A lower bound from overlapping impurity models for a 14-site piece of the square lattice in the attractive Hubbard model

The sites, with one orbital each, lie on a square grid:

 1   2   3
 4       5   6   7   8
 9  10  11  12  13  14

The 17 nearest-neighbour bonds are 1–2–3, 5–6–7–8, 9–10–11–12–13–14, 1–4, 3–5, 4–9, 5–11, 6–12, 7–13 and 8–14. The Hamiltonian is H = −t Σ hᵢⱼ + U Σ nᵢ↑nᵢ↓, where hᵢⱼ = Σσ (c†ᵢσ cⱼσ + h.c.) hops along a bond. Here t = 1 and U = −2, so energies are in units of t.

We bound E₀, the lowest energy of this finite lattice model with 12 electrons, by writing H as small impurity models plus free electrons.

Bounds are rounded outwards (lower ones down, upper ones up). Gaps and their percentages come from the printed numbers.

The one-electron levels are ±2.700, ±2, ±1.618, ±1.461, ±0.761, ±0.618 and 0 (twice), so 12 free electrons close a shell below a gap of 0.618. The best determinant found gives −23.506 and a matrix-product state of bond dimension 320 gives E₀ ≤ −24.418. The difference, 0.912, serves as the correlation energy.

Let P be the spin-summed density matrix of free electrons at a temperature τ. For τ = 0.5, the best of seven tried for single sites, the chemical potential is −0.37 and the occupations, each rounded from its full value, are 1.98, 1.93, 1.85, 1.80, 1.37, 1.24, 0.65 (×2), 0.24, 0.19, 0.05, 0.04, 0.02 and under 0.01. In P, site i is tied to just one other orbital, its bath fᵢ ∝ Σ Pᵢⱼcⱼ over j ≠ i. Since −2n↑n↓ = −(n − 1)² − (n − 1), we take from H, for each site, the two-orbital piece −(nᵢ − 1)² − vΣσ(c†ᵢσfᵢσ + h.c.) + a(nᵢ − 1) + b(Σσ f†ᵢσfᵢσ − 1), with fᵢ normalized. What remains has no interaction, and the lowest energies of all the parts add up to a lower bound, although the fᵢ overlap. A piece's lowest energy is taken over all electron numbers. Below, fᵢ is row i of 100P, rounded and without its smallest entries, for the first of the equivalent sites; v, a and b are tuned; and the slack is the piece's mean in the symmetry-averaged trial state less its bound.

sites | fᵢ ∝ | v | a | b | energy ≥ | slack
1, 4 | 54c₂ + 54c₄ + 8c₃ + 8c₉ − 7c₁₀ − 6c₅ − 4c₁₁ + 3c₁₂ | 0.46 | 0.2 | 0.17 | −1.5484 | 0.073
2, 9 | 55c₃ + 54c₁ + 8c₄ + 7c₅ − 7c₉ − 6c₆ − 4c₁₀ − 4c₁₁ | 0.47 | 0.22 | 0.18 | −1.5668 | 0.072
3, 10 | 55c₂ + 51c₅ − 11c₁₂ + 8c₁ − 7c₄ + 4c₆ − 4c₇ − 4c₉ − 4c₁₀ + 4c₁₁ − 4c₁₃ + 3c₁₄ | 0.51 | 0.28 | 0.23 | −1.6388 | 0.067
5, 11 | 51c₃ + 43c₆ + 40c₁₁ − 14c₁₃ + 7c₂ + 7c₁₂ − 6c₁ − 5c₁₄ − 4c₄ − 4c₉ + 4c₁₀ | 0.48 | 0.3 | 0.24 | −1.5869 | 0.088
6, 12 | 46c₇ + 43c₅ + 37c₁₂ − 17c₁₄ − 11c₁₀ + 7c₁₁ + 7c₁₃ − 6c₂ + 4c₃ + 3c₄ | 0.43 | 0.27 | 0.22 | −1.4986 | 0.120
7, 13 | 46c₆ + 46c₈ + 34c₁₃ − 14c₁₁ + 11c₁₄ + 7c₁₂ − 4c₃ − 4c₁₀ | 0.41 | 0.25 | 0.21 | −1.4631 | 0.110
8, 14 | 51c₁₄ + 46c₇ − 17c₁₂ + 11c₁₃ − 5c₁₁ + 3c₁₀ | 0.44 | 0.29 | 0.22 | −1.5192 | 0.080

The 14 pieces add up to at least −21.6436. H's one-body matrix less theirs has eigenvalues e = −2.168, −1.387, −1.007, −0.857, −0.514, −0.511, −0.508, −0.496, −0.486, −0.459, −0.036, 0.200, 0.513 and 1.156, and the remainder is Σ e(n − 1) over those orbitals, plus (U/2)(12 − 14) = 2. With 12 electrons Σ e(n − 1) is at least −6.329, so E₀ ≥ 2 − 6.329 − 21.6436 = −25.9726. The 14 pieces' slacks add up to 1.220, which is 78% of the 1.5546 between this and the upper bound. The pieces take so much hopping that the gap at the Fermi level shrinks from 0.618 to almost nothing in the remainder.

With P unrounded, τ sets how far the baths reach. A piece can also be a bond with its baths (orthogonalized to it and each other), any one-body terms and tuned shares of U. Each bound is found and verified in about 0.2 s for sites and 1.7 s for bonds, and gaps are shares of the correlation energy.

τ | neighbours' share of Σ Pᵢⱼ², i ≠ j | E₀ ≥ from 14 sites | gap | E₀ ≥ from 17 bonds | gap
0.1 | 78% | −26.591 | 238% | −25.862 | 158%
0.2 | 84% | −26.257 | 202% | −25.548 | 124%
0.3 | 88% | −26.038 | 178% | −25.312 | 98%
0.5 | 94% | −25.933 | 166% | −25.125 | 78%
0.7 | 96% | −26.022 | 176% | −25.101 | 75%
1 | 98% | −26.202 | 196% | −25.160 | 81%
2 | 99.6% | −26.420 | 220% | −25.321 | 99%

At τ = 0.7, the 26 connected triples with their baths (up to six orbitals, 86 s) give E₀ ≥ −24.796, a gap of 41%. Without baths, the bounds and gaps are −30.315 (647%) for sites, −28.612 (460%) for bonds, −26.835 (265%) for triples and −25.842 (156%) for connected sets of four. At best, −24.796 ≤ E₀ ≤ −24.418. At other U, the best of those temperatures give:

U | best determinant | E₀ ≤ | τ | E₀ ≥ from sites | gap | τ | E₀ ≥ from bonds | gap
−0.5 | −19.606 | −19.661 | 0.1 | −19.843 | 331% | 0.1 | −19.749 | 160%
−1 | −20.901 | −21.123 | 0.2 | −21.740 | 278% | 0.3 | −21.443 | 144%
−4 | −30.835 | −32.594 | 1 | −34.980 | 136% | 1 | −33.511 | 52%
−8 | −51.655 | −53.023 | 2 | −55.274 | 165% | 2 | −53.692 | 49%